Second-order bounds on the inverse-distance sum at P in phosphine

Phosphine, PH₃, has three equal bonds from P, spaced evenly about the z axis at the polar angle ∠HPz, one of them in the yz plane. It has P–H = 1.43 Å and ∠HPz = 57°. Ĥ is the Coulomb Hamiltonian of 8 electrons (10 more are frozen) in 7 orbitals: 4a₁² 2e⁴ 5a₁² of Hartree–Fock (RHF) in cc-pVDZ, and the 3 virtual combinations closest to the STO-3G space. Its rounded integrals define a finite-basis problem, not the continuum one. Energies are in Eh, with totals counted from E(RHF) = −342.470 Eh. The Fock levels are 4a₁ −0.853 (63% on P), 2e −0.515 (59% on H), 5a₁ −0.387 (86% on P), 3e 0.392 (59% on P) and 6a₁ 0.528 (51% on P). Percentages are uncertified weights of orbitals on sets of like atoms and, below, of vectors in excitations i → a of the RHF determinant (only the largest are listed).

ψ is the lowest of 260 ¹A′ states (in Cs), and A is the inverse-distance sum at P, Σ1/r over the active electrons, with r measured from the P nucleus (in a₀⁻¹). Operators are projected on these states. Enclose ⟨A⟩ in ψ with a width quadratic in the error of the trial states φ: configuration interaction truncated by excitation rank. A sharp floor under the second level may be used. Bounds are rounded outwards. Widths are taken from the printed bounds; other table entries, intermediate steps and diagnostics use unrounded values.

As exceptions, shares of the width and ratios quoted in the text come from the printed numbers. The bound s on the sine of φ's angle to ψ is rounded up.

The one-electron matrix of A has the rounded eigenvalues 0.337, 0.35 (×2), 0.621, 0.727 (×2), 0.802. Filling the unrounded ones from either end with 4 pairs gives A₋ = 3.31 ≤ A ≤ A₊ = 5.76. The second ¹A′ level (88% 5a₁ → 3e), rounded down, is β = 0.426. A verified Cholesky factorization of Ĥ − β plus a rank-one term proves that only ψ lies below it (this step needs the whole matrix, and is not timed below). Let E and a be the means in φ, r = (Ĥ − E)φ, σ = ‖r‖ and f = (A − a)φ. By Temple and Eckart, the sine of φ's angle to ψ is at most s = σ/√(σ² + (β − E)²).

For x ⊥ φ, subtracting [Ĥ, |x⟩⟨φ| − |φ⟩⟨x|] from A leaves ⟨A⟩ unchanged since ψ is an eigenstate (the hypervirial theorem). In φ, the mean becomes a′ = a − 2⟨r, x⟩ and the spread ρ = ‖f − Kx‖, where K is Ĥ − E projected off φ. Splitting ψ along and across φ then puts ⟨A⟩ between a′ ∓ 2sρ + s²(A∓ − a′ ∓ 2σ‖x‖), and solving Kx ≈ f removes the term linear in s.

CISDT has E = −0.0463 and σ = 0.05210, so s = 0.05210/√(0.05210² + 0.4723²) ≈ 0.110. It has a = 4.2335, ‖f‖ = 0.4139 and ⟨r, f⟩ = −6.79×10⁻⁵. On f, K has mean 0.86377 and root mean square 0.88625, so the best multiple is x = (0.86377/0.88625²) f = 1.10 f, with ρ = 0.4139×√(1 − (0.86377/0.88625)²) ≈ 0.0926. With x minimizing ρ among m vectors f, Kf, …:
m | ms | ρ | ‖x‖ | a′ | 2sρ | lower | upper
0 | – | 0.414 | 0 | 4.2335 | 0.0908 | 4.13 | 4.35
1 | 0.3 | 0.0926 | 0.455 | 4.2336 | 0.0203 | 4.201 | 4.273
2 | 0.7 | 0.0487 | 0.489 | 4.2345 | 0.0107 | 4.212 | 4.265
4 | 1 | 0.00750 | 0.509 | 4.2341 | 0.00164 | 4.220 | 4.255
8 | 2 | 0.000361 | 0.510 | 4.2342 | 7.92×10⁻⁵ | 4.222 | 4.254
16 | 3 | 1.10×10⁻⁷ | 0.510 | 4.2342 | 2.42×10⁻⁸ | 4.222 | 4.254

At m = 4 the bounds are 4.2341 − 0.00164 − 0.0120×(0.924 + 0.053) and 4.2341 + 0.00164 + 0.0120×(1.526 + 0.053). The two terms in ρ are then 9.4% of the width, against 83% at m = 0. The last x is 68% 2e → 3e, 21% 4a₁ → 6a₁ and 6.8% 5a₁ → 6a₁, and its largest contributions to a′ − a are 0.00019 (2e³ 5a₁ → 3e³ 6a₁), 0.00015 (2e⁴ → 3e⁴) and 0.00011 (4a₁ 2e³ → 3e³ 6a₁).

Diagonalization gives 4.23437, from which these errors are counted. Each row uses the first m within 15% of its best width, and the last column divides its width by 0.0117, the distance from RHF's 4.2227 to the uncertified true 4.2344 (A₋ or A₊ marks a bound no better than that):
φ | dimension | σ | s | error of a | of the last a′ | width at m = 0 | m used | lower | upper | relative width
RHF | 1 | 0.250 | 0.507 | −0.012 | −0.0062 | 1.6 | 4 | 3.90 | 4.72 | 70
CISD | 51 | 0.0544 | 0.115 | 0.00018 | −0.00023 | 0.23 | 4 | 4.219 | 4.257 | 3.2
CISDT | 134 | 0.0521 | 0.110 | −0.00089 | −0.00017 | 0.22 | 4 | 4.220 | 4.255 | 3.0
CISDTQ | 222 | 0.00569 | 0.0121 | 1.9×10⁻⁵ | −2.0×10⁻⁶ | 0.021 | 8 | 4.23423 | 4.23460 | 0.032
CISDTQ5 | 253 | 0.00483 | 0.0103 | −1.0×10⁻⁵ | −9.3×10⁻⁷ | 0.018 | 8 | 4.23427 | 4.23454 | 0.023

From CISD to CISDTQ5, s falls 11-fold, the plain width 13-fold and the corrected one 140-fold. The RHF value, 4.222729, is first excluded by CISDTQ, and CISDTQ5 proves that correlation in this space raises ⟨A⟩ by 0.01154 to 0.01182 a₀⁻¹. Of the uncertified shift, 0.0117, changes of occupation (chiefly 4a₁ −0.010, 2e −0.049, 5a₁ −0.015, 3e +0.053 and 6a₁ +0.021) supply 0.0069. The other 0.0048 is off-diagonal, A_pq times the density matrix, with its largest terms from 2e–3e (4×0.177×0.00508 ≈ 0.0036), 4a₁–6a₁ (2×0.200×0.00628 ≈ 0.0025) and 5a₁–6a₁ (2×0.0900×(−0.0127) ≈ −0.0023).

Changing P–H from 1.43 Å, with new orbitals, CISDTQ5 gives:
P–H | RHF | range | s | m | ρ | a′ | lower | upper
1.20 Å | 4.511 | [3.59, 5.94] | 0.0046 | 8 | 0.00013 | 4.518132 | 4.518111 | 4.518163
1.70 Å | 3.981 | [3.07, 5.57] | 0.027 | 8 | 0.00030 | 4.0018 | 4.0011 | 4.0030
1.90 Å | 3.846 | [2.93, 5.46] | 0.051 | 8 | 0.00042 | 3.8784 | 3.8759 | 3.8826
2.30 Å | 3.65 | [2.68, 5.31] | 0.17 | 4 | 0.011 | 3.716 | 3.682 | 3.765

So ⟨A⟩ falls at each step from 1.20 Å to 2.30 Å.